Does a stack of four dielectric layers reflect at every angle up to 90°?

An infinite stack of period 1 has thicknesses d = 0.3, 0.2, 0.1 and 0.4 and permittivities ε = 16, 10, 16 and 2. Let ν be the period over the vacuum wavelength, and λ = (2πν)². Light that has angle θ in vacuum obeys −(p u′)′ = λ w u, with p = 1 and w = ε − sin²θ for TE waves, or p = 1/ε and w = 1 − sin²θ/ε for TM waves. The first gap runs from ν₁ to ν₂. Is any frequency in it for both polarizations and all θ ≤ 90°?

Bounds are rounded outwards (lower ones down, upper ones up). Percentages come from the printed numbers.

As θ grows w falls, so by min–max every edge rises, and only ν₂ at 0° and ν₁ at 90° matter. At 0° the two polarizations have the same bands, so start there with TE. The edges are the two lowest antiperiodic eigenvalues λⱼ = 1/xⱼ, and by Hadamard's theorem the period's transfer matrix has (2 + tr T)/4 = Π(1 − λxⱼ). A layer with r = d/p, m = wd and φ² = λrm multiplies (u, pu′) by [[cos φ, r sin φ/φ], [−λm sin φ/φ, cos φ]]. The running product T is a power series with exact rational coefficients, shown here cut short and rounded:

through layer | r | m | T₁₁ | T₁₂ | T₂₁ | T₂₂
1 | 0.3 | 4.8 | 1 − 0.72λ + 0.0864λ² | 0.3 − 0.072λ | −4.8λ + 1.152λ² | 1 − 0.72λ + 0.0864λ²
2 | 0.2 | 2 | 1 − 1.88λ + 0.53147λ² | 0.5 − 0.28933λ | −6.8λ + 3.6853λ² | 1 − 1.52λ + 0.42107λ²
3 | 0.1 | 1.6 | 1 − 2.64λ + 1.0696λ² | 0.6 − 0.484λ | −8.4λ + 7.28λ² | 1 − 2.4λ + 1.028λ²
4 | 0.4 | 0.8 | 1 − 6.16λ + 4.5875λ² | 1 − 1.5613λ | −9.2λ + 10.779λ² | 1 − 3.04λ + 1.8291λ²

The full, unrounded product has
(2 + tr T)/4 ≈ 1 − 2.3 λ + 1.60413 λ² − 0.429961 λ³ + 0.0607513 λ⁴ − 0.00530775 λ⁵ + …

The xⱼ are the Green's operator's eigenvalues, all positive, and Newton's identities give its traces sₙ = Σ xⱼⁿ:
s₁ = Σr Σm/4 = 1×9.2/4 = 2.3
s₂ ≈ 2.3 s₁ − 1.60413 × 2 ≈ 2.08174
s₃ ≈ 2.3 s₂ − 1.60413 s₁ + 0.429961 × 3 ≈ 2.38839
s₄ ≈ 2.3 s₃ − 1.60413 s₂ + 0.429961 s₁ − 0.0607513 × 4 ≈ 2.89982
s₅ ≈ 2.3 s₄ − 1.60413 s₃ + 0.429961 s₂ − 0.0607513 s₁ + 0.00530775 × 5 ≈ 3.62018

Since x₁ ≤ s₁, ν₁ ≥ 0.104 (Lyapunov, Krein). The ratio sₙ/sₙ₋₁ bounds x₁ from below, being a weighted mean of the xⱼ. Likewise the roots of (s₃ − xs₂)(s₅ − xs₄) = (s₄ − xs₃)² are Ritz values, and bound x₁ and x₂ from below. From these s₂ to s₅, x² − 1.8370x + 0.71463 ≈ 0, so x₁ ≥ 1.2776 and x₂ ≥ 0.559. Each leaves less of s₅ for the other: x₁⁵ + x₂⁵ ≤ s₅, with x₂ ≤ x₁, gives x₁ ≤ 1.2896 and x₂ ≤ 0.737. The exact traces confirm all four. Without rounding, in terms of ν = 1/(2π√x), and ending at other traces, against a true gap of about 0.058693 (uncertified, from the roots of 2 + tr T):

last trace | ν₁ | ν₂ | share of the gap proved
1 | ≥ 0.104 | ≥ 0.148 | none
2 | [0.132, 0.168] | ≥ 0.157 | none
3 | [0.137, 0.149] | ≥ 0.162 | 22.1%
4 | [0.1393, 0.1435] | [0.169, 0.330] | 43.4%
5 | [0.14015, 0.14081] | [0.185, 0.213] | 75.3%
6 | [0.140342, 0.140398] | [0.1960, 0.2010] | 94.7%
7 | [0.1403602, 0.1403646] | [0.19853, 0.19935] | 99.1%
8 | [0.1403616, 0.1403621] | [0.19896, 0.19911] | 99.8%
9 | [0.1403617, 0.1403619] | [0.199040, 0.199063] | 99.97%

For TM at 90°:

through layer | r | m | T₁₁ | T₁₂ | T₂₁ | T₂₂
1 | 4.8 | 0.28125 | 1 − 0.675λ + 0.0759375λ² | 4.8 − 1.08λ | −0.28125λ + 0.063281λ² | 1 − 0.675λ + 0.0759375λ²
2 | 2 | 0.18 | 1 − 1.4175λ + 0.36315λ² | 6.8 − 3.414λ | −0.46125λ + 0.24621λ² | 1 − 1.719λ + 0.44908λ²
3 | 1.6 | 0.09375 | 1 − 2.2305λ + 0.88278λ² | 8.4 − 6.7144λ | −0.555λ + 0.41603λ² | 1 − 2.4315λ + 0.91494λ²
4 | 0.8 | 0.2 | 1 − 2.7545λ + 1.4070λ² | 9.2 − 9.3529λ | −0.755λ + 0.91187λ² | 1 − 4.1915λ + 2.4982λ²

The full, unrounded product has
(2 + tr T)/4 ≈ 1 − 1.7365 λ + 0.9762902 λ² − 0.2155437 λ³ + 0.02523946 λ⁴ − 0.001830176 λ⁵ + …

s₁ = Σr Σm/4 = 9.2×0.755/4 = 1.7365
s₂ ≈ 1.7365 s₁ − 0.9762902 × 2 ≈ 1.062852
s₃ ≈ 1.7365 s₂ − 0.9762902 s₁ + 0.2155437 × 3 ≈ 0.7969457
s₄ ≈ 1.7365 s₃ − 0.9762902 s₂ + 0.2155437 s₁ − 0.02523946 × 4 ≈ 0.6195780
s₅ ≈ 1.7365 s₄ − 0.9762902 s₃ + 0.2155437 s₂ − 0.02523946 s₁ + 0.001830176 × 5 ≈ 0.4922605

From these s₂ to s₅, x² − 1.25784x + 0.360213 ≈ 0, so x₁ ≥ 0.81687 and x₂ ≥ 0.440. Then x₁ ≤ 0.86195 and x₂ ≤ 0.664. The exact traces confirm all four. Without rounding, in terms of ν = 1/(2π√x), and ending at other traces, against a true gap of about 0.03528:

last trace | ν₁ | ν₂ | share of the gap proved
1 | ≥ 0.120 | ≥ 0.170 | none
2 | [0.156, 0.204] | ≥ 0.186 | none
3 | [0.165, 0.184] | ≥ 0.187 | 8.50%
4 | [0.168, 0.180] | [0.189, 0.465] | 25.5%
5 | [0.1714, 0.1761] | [0.195, 0.240] | 53.6%
6 | [0.17305, 0.17378] | [0.2045, 0.2125] | 87.1%
7 | [0.173320, 0.173396] | [0.2079, 0.2092] | 97.8%
8 | [0.1733490, 0.1733564] | [0.20853, 0.20871] | 99.7%
9 | [0.1733517, 0.1733526] | [0.208616, 0.208642] | 99.95%

So ν₁ at 90° lies in [0.1733517, 0.1733526] for TM, and nine traces likewise put it in [0.14619, 0.14620] for TE, against [0.199040, 0.199063] for ν₂ at 0°. Hence 0.1733526 < ν < 0.199040 is in the gap throughout, which is 44% of the gap proved at 0°.